Quantum free energy of scalar vibrations on the stacked checkerboard lattice at T = 1/10

The infinite stacked checkerboard lattice has sites A and B in each cell (r₁,r₂,r₃). The bonds are A–A(1,0,0), A–A(0,0,1), A–B, A–B(1,0,0), A–B(0,−1,0), A–B(1,−1,0), B–B(0,1,0), B–B(0,0,1) and their translates, where a bare letter means cell 0. Each site has one displacement u, with mass 4 on A and 1 on B and a pinning energy (1/2)u². Bonds have energy ½κ(u − u′)², with κ = 1 on every bond. With ħ and Boltzmann's constant 1, bound W, the excess of the quantum over the classical free energy per mode.

Bounds are rounded outwards (lower ones down, upper ones up), and the gaps between them come from the printed numbers.

W is the mean of g = T ln(sinh y/y), y = 5√x, over the eigenvalues x = ω² of D, the matrix of force constants with each row divided by the mass of its site. As a sum of T ln(1 + x/ν²) over Matsubara frequencies ν, g(x) has derivatives of alternating sign. The absolute entries of D map the site weights (1, 4) to (29/4, 56), at most 14 times as much, so x ≤ 14, and pinning gives x ≥ 1/4.

Site A has four springs to mass 4 and four springs to mass 1, so Dᵢᵢ = 9/4 and (D²)ᵢᵢ = (9/4)² + 4×1/16 + 4×1/4 = 101/16.
Site B has four springs to mass 4 and four springs to mass 1, so Dᵢᵢ = 9 and (D²)ᵢᵢ = 9² + 4×1/4 + 4×1 = 86.

For k = 0, 1, …, the moments mₖ = ⟨xᵏ⟩ begin 1, 45/8, 1477/32, 56325/128, 2285981/512, 96135925/2048. The means of (14 − x)xᵏ begin 67/8, 1043/32, 26387/128, 868219/512, 31879011/2048. Those of (x − 1/4)xᵏ begin 43/8, 179/4, 857/2, 278707/64, 11731243/256, and with both factors 61/2, 198, 105229/64, 3876349/256.

A Gauss, Radau or Lobatto rule replaces the spectrum by a few weighted nodes with the same moments up to order K, fixing none, one or both ends of x's range as nodes. The others are the roots of a polynomial that is orthogonal under the weight which vanishes at those ends. The rule integrates a Hermite interpolant of g, whose remainder has one sign, so rules with a node at 1/4 give lower bounds and the others upper bounds.
K = 1: Lobatto gives (67/110) g(1/4) + (43/110) g(14) ≈ 0.0538 + 0.5897, so W ≥ 0.643.
   Gauss gives g(45/8), so W ≤ 0.870.
K = 2: Radau gives (929/2778) g(1/4) + 0.6656 g(358/43) ≈ 0.030 + 0.736, so W ≥ 0.766.
   Radau gives 0.8285 g(1043/268) + (929/5418) g(14) ≈ 0.570 + 0.259, so W ≤ 0.829.
K = 3: Lobatto gives 0.2537 g(1/4) + 0.6508 g(396/61) + (481/5038) g(14) ≈ 0.022 + 0.618 + 0.144, so W ≥ 0.784.
   Gauss, from the roots of 3716x² − 46185x + 88274, gives 0.5764 g(2.359) + 0.4236 g(10.07) ≈ 0.285 + 0.526, so W ≤ 0.811.
K = 4: Radau, from the roots of 4160x² − 58557x + 155882, gives 0.1308 g(1/4) + 0.5102 g(3.565) + 0.358991 g(10.5113) ≈ 0.01156 + 0.33175 + 0.45706, so W ≥ 0.8003.
   Radau, from the roots of 1360160x² − 15324516x + 26159831, gives 0.525109 g(2.0976) + 0.439865 g(9.1691) + 0.0350260 g(14) ≈ 0.2399 + 0.5160 + 0.0528, so W ≤ 0.8087.

Gaps are relative to the last row's midpoint, W ≈ 0.807, and some odd K are skipped.
K | W ≥ | W ≤ | gap/W
5 | 0.8042 | 0.8078 | 0.45%
6 | 0.8062 | 0.8075 | 0.16%
7 | 0.80658 | 0.80725 | 0.083%
8 | 0.80683 | 0.80717 | 0.042%
10 | 0.807002 | 0.807089 | 0.011%
12 | 0.807050 | 0.807075 | 0.0031%
14 | 0.8070597 | 0.8070676 | 0.00098%
16 | 0.8070636 | 0.8070660 | 0.00030%
These rules and 16 exact moments took 0.2 s. The Wigner–Kirkwood series begins with about 2.344 − 16.03 + 242.5 − 4614 ≈ −4385, with growing terms. At K = 8, knowing only x ≤ 28 gives W ≤ 0.80722, and having no ceiling W ≤ 0.80725, which multiply the gap by 1.1 and 1.2. A floor of 0 in place of 1/4 gives W ≥ 0.80667, which multiplies it by 1.5.

Doubling the mass of every B changes the moments to 1, 27/8, 441/32, 8109/128, 160429/512, …, and K = 16 then gives 0.6071670 ≤ W′ ≤ 0.6071672. The reduced isotopic partition-function ratio r per B has ln r = 2(W − W′)/T, so 3.997928 ≤ ln r ≤ 3.997980, where Bigeleisen and Mayer's first-order formula gives 18.8.